Proving the ground-state spin of a ring of 6 sites as a site energy varies

The six sites have one orbital each, and the six bonds are 1–2–3–4–5–6 and 1–6. The Hamiltonian is H = −t Σ hᵢⱼ + U Σ nᵢ↑nᵢ↓, where hᵢⱼ = Σσ (c†ᵢσ cⱼσ + h.c.) hops along a bond. Here t = 1 and U = 4, so energies are in units of t.

Let H(λ) be this Hamiltonian with the energy of sites 1, 2 and 3 raised by λ. E(S) is the finite model's lowest energy with four electrons and total spin S. Which spin is lowest at each point of 1.5 ≤ λ ≤ 4?

Lower bounds are rounded down, intervals where the spin is proved are rounded inwards, and those that contain a crossing outwards. Percentages come from the printed intervals.

Values on a grid prove nothing in between, but each E is a minimum of functions linear in λ, and so is concave. It therefore lies above the chord through any two lower bounds, between their points, and below the straight line ⟨H(λ)⟩ of any one trial state, whose slope is that state's occupation of the shifted sites. The lower bounds below come from verified Cholesky factorizations (the numbers of multiplets are 105 for S = 0 and 105 for S = 1; 0.1 s in all), and the lines from the lowest state at each point, rounded upwards.

λ | E(0) ≥ | line above E(0) | E(1) ≥ | line above E(1) | other spins ≥
1.5 | −2.0580 | −3.9786 + 1.2805λ | −2.1442 | −4.2859 + 1.428λ | −0.6292
2.2 | −1.2096 | −3.7512 + 1.1554λ | −1.2111 | −3.9623 + 1.2506λ | 0.2368
2.25 | −1.1520 | −3.7364 + 1.1487λ | −1.1488 | −3.9402 + 1.2407λ | 0.2960
3 | −0.3226 | −3.5253 + 1.0676λ | −0.2664 | −3.6249 + 1.1196λ | 1.1558
4 | 0.6084 | −1.5419 + 0.5376λ | 0.7776 | −3.0296 + 0.9519λ | 2.2493

The lines above E(0) from λ = 3 and 4 meet at λ ≈ 3.74226, at a height of 0.4699. The nearest rival chord, under E(1), is at 0.5085 there and clears both ends too, so S = 0 on that whole interval. Between λ = 2.2 and 2.25, the chord under E(0) minus the line −3.9623 + 1.2506λ above E(1) goes from 0.00138 to −0.00355, which gives S = 1 from 2.2 up to 2.2139. Between λ = 2.25 and 2.2, the chord under E(1) minus the line −3.7364 + 1.1487λ above E(0) goes from 0.003025 to −0.00184, which gives S = 0 from 2.25 down to 2.2190. The points were chosen one at a time, each near the middle of a long stretch that was still open. Using every interval's chords and the lines from its two ends, they decide this much:

point added | proved | share of the range left open
1.5 and 4 | S = 1 on (1.5, 1.73); S = 0 on (3.74, 4) | 80%
3 | S = 1 on (1.5, 1.81); S = 0 on (2.7, 4) | 36%
2.2 | S = 1 on (1.5, 2.2); S = 0 on (2.27, 4) | 2.8%
2.25 | S = 1 on (1.5, 2.2139); S = 0 on (2.219, 4) | 0.20%

The triplet and the singlet cross somewhere in 2.2139 ≤ λ ≤ 2.2190. At λ = 2.2 their lines' slopes are 1.2506 and 1.1554, so raising λ favours the singlet.